Moment hierarchy for the transverse-field Ising antiferromagnet on the anisotropic J₁–J₂ square lattice, J = (0.5, 0.2, 1), h = 2

Spins 1/2 with Pauli matrices X, Y, Z sit on the infinite anisotropic J₁–J₂ square lattice (chains coupled by rungs and diagonals). Its 2D cell has one site (A), and A(1,0) is A shifted by (1,0) cells. Each cell's four bonds form three symmetry classes:
class 1, J₁ = 0.5: A–A(1,0) (making chains)
class 2, J₂ = 0.2: A–A(0,1) (making chains)
class 3, J₃ = 1: A–A(1,1), A–A(1,−1) (second neighbours, making separate nets)
H = Σ J ZᵢZⱼ − h Σ Xᵢ counts each bond once, with h = 2. Bound the ground-state energy per site, e.

Bounds and proved ranges are rounded outwards (lower ends down, upper ends up). Gaps and percentages come from the printed numbers.

Let z₁, z₂, z₃ be the means of ⟨ZZ⟩ over each class and x that of ⟨X⟩ over the sites. Then e = 0.5 z₁ + 0.2 z₂ + 2z₃ − 2x. Squares give a first bound. Products are symmetrized, so that anticommuting strings cancel, and a string outside H is bounded by ±1.
Call A site 0 and A(1,0), A(−1,0), A(0,1), A(0,−1), A(1,1), A(1,−1), A(−1,1), A(−1,−1) sites 1 to 8, with T₁ = Z₀Z₁+Z₀Z₂, T₂ = Z₀Z₃+Z₀Z₄, T₃ = Z₀Z₅+Z₀Z₆+Z₀Z₇+Z₀Z₈ and T₄ = X₀. For V = −1.49 − 0.13 T₁ − 0.01 T₂ − 0.24 T₃ + T₄,
  0 ≤ V² = 2.2201 + 0.3874 T₁ + 0.0298 T₂ + 0.7152 T₃ − 2.98 T₄ + 0.0169 T₁² + 0.0026 T₁T₂ + 0.0624 T₁T₃ − 0.26 T₁T₄ + 0.0001 T₂² + 0.0048 T₂T₃ − 0.02 T₂T₄ + 0.0576 T₃² − 0.48 T₃T₄ + T₄².
On average T₁ = 2z₁, T₂ = 2z₂, T₃ = 4z₃, T₄ = x, T₁² ≤ 4, T₁T₂ = 4z₃, T₁T₃ ≤ 4 + 4z₂, T₁T₄ = 0, T₂² ≤ 4, T₂T₃ ≤ 4 + 4z₁, T₂T₄ = 0, T₃² ≤ 16, T₃T₄ = 0 and T₄² = 1, so 0.794 z₁ + 0.3092 z₂ + 2.8712 z₃ − 2.98 x ≥ −4.4785.
Multiplying by 0.6711 gives e ≥ −3.00553 + R, with the remainder R = −0.03286 z₁ − 0.00751 z₂ + 0.07314 z₃ − 0.00013 x (rounded away from zero). Since z₁ ≤ 1, z₂ ≤ 1, z₃ ≥ −1 and x ≤ 1, R ≥ −0.11364. So e ≥ −3.1192.

Any state bounds e from above. These repeat a unit along the given cell vectors, perhaps with commuting or disjoint gates on top, so that interval arithmetic can evaluate them on the infinite lattice.
optimized unit | repeated by | e ≤
two unentangled spins | (2,0) (0,1) | −2.7347
two spins with 8 commuting gates exp(−iθSᶻSᶻ), one a bond, in local axes | (2,0) (0,1) | −2.7403
one 16-site cluster | (4,0) (0,4) | −2.7382
one 16-site cluster joined by four 4-site gates | (4,0) (0,4) | −2.7402

The matrix ⟨P†Q⟩ over any list of operators is positive semidefinite in every state. A ground state averaged over symmetries keeps its energy, so entries can be equated under translations and 4 point operations, and many vanish or coincide by spin symmetries and time reversal. Optimizing over the remaining entries, or moments, is a semidefinite program, whose dual certificate is verified in interval arithmetic. The list is centred on A, with 1 included, and reach is the sum of an operator's sites' distances from the centre, in bonds. For example, with A, A(1,0), A(0,1), A(1,1) as sites 0 to 3, the matrix's real part includes
P \ Q | Z₀ | Z₁ | Z₂ | Z₃ | iY₀
Z₀ | 1 | z₁ | z₂ | z₃ | x
Z₁ | z₁ | 1 | z₃ | z₂ | 0
Z₂ | z₂ | z₃ | 1 | z₁ | 0
Z₃ | z₃ | z₂ | z₁ | 1 | 0
iY₀ | x | 0 | 0 | 0 | 1

rung | operators added (how many) | moments | e ≥ | relative gap to −2.7403 | uncertified z₁, z₂, z₃, x | seconds
1 | X, Y, Z to reach 1 (27); H's own bond strings to reach 1 (8) | 37 | −2.8013 | 2.2% | −0.75, 0.74, −0.79, 0.50 | <0.1
2 | X, Y, Z to reach 3 (147); H's own bond strings to reach 4 (72) | 388 | −2.7677 | 1.0% | −0.78, 0.77, −0.80, 0.47 | 0.4
3 | other Pauli strings on bonds to reach 2 (160) | 1240 | −2.7450 | 0.17% | −0.79, 0.79, −0.80, 0.45 | 2
4 | X, Y, Z to reach 4 (243); H's own bond strings to reach 5 (128); other Pauli strings on bonds to reach 4 (576) | 4098 | −2.7424 | 0.077% | −0.80, 0.79, −0.80, 0.45 | 53

Starting from rung 3's −2.7450, each group of operators is either dropped or extended by one shell, and the extensions' gains were used to choose rung 4:
operators | e ≥ if dropped | next reach (how many) | moments | e ≥ if extended
X, Y, Z | −2.7501 | 4 (243) | 1610 | −2.7444
H's own bond strings | −2.7455 | 5 (128) | 1550 | −2.7448
other Pauli strings on bonds | −2.7677 | 3 (416) | 2582 | −2.7428
Dropping other Pauli strings on bonds costs most, 0.0227 or 483% of that rung's gap. Of the extensions that were run, that of other Pauli strings on bonds gains most, 0.0022 or 47% of that rung's gap.

Rung 4 raises the −3.1192 worked out above to −2.7424, with a separate certificate that isn't printed. So −2.7424 ≤ e ≤ −2.7403. Diagonalizing 16 sites with periods (4,0) (0,4) gives an uncertified −2.7407. Minimizing and maximizing a mean under rung 3 and e ≤ −2.7403 bounds it too.
symmetry-averaged mean | rung 4, uncertified | best trial state | proved range
z₁ | −0.796 | −0.801 | −0.835 to −0.740
z₂ | 0.793 | 0.798 | 0.734 to 0.833
z₃ | −0.801 | −0.804 | not run
x | 0.450 | 0.446 | 0.407 to 0.503
ZZ on A–A(2,0) (2 steps) | 0.795 | not run | 0.743 to 0.837
ZZ on A–A(0,2) (2 steps) | 0.795 | not run | 0.742 to 0.836
ZZ on A–A(3,0) (3 steps) | −0.793 | not run | −0.836 to −0.731
ZZ on A–A(0,3) (3 steps) | 0.793 | not run | not run
ZZ on A–A(4,0) (4 steps) | 0.794 | not run | not run

At other values of h, rung 3 and a state with commuting gates, its repeating unit and angles chosen afresh for each row, give these bounds, beside the rung's uncertified means:
h | e ≥ | e ≤ | relative gap | z₁ | z₂ | z₃ | x | ZZ on A–A(2,0)
0.5 | −2.3273 | −2.3271 | 0.0086% | −0.99 | 0.99 | −0.99 | 0.11 | 0.99
1 | −2.4094 | −2.4090 | 0.017% | −0.95 | 0.95 | −0.95 | 0.22 | 0.95
1.5 | −2.5478 | −2.5463 | 0.059% | −0.89 | 0.89 | −0.89 | 0.33 | 0.89
2.5 | −3.0036 | −2.9929 | 0.36% | −0.66 | 0.65 | −0.68 | 0.58 | 0.66
3 | −3.3256 | −3.3065 | 0.58% | −0.49 | 0.47 | −0.52 | 0.71 | 0.49
4 | −4.1575 | −4.1322 | 0.61% | −0.12 | 0.08 | −0.19 | 0.93 | 0.12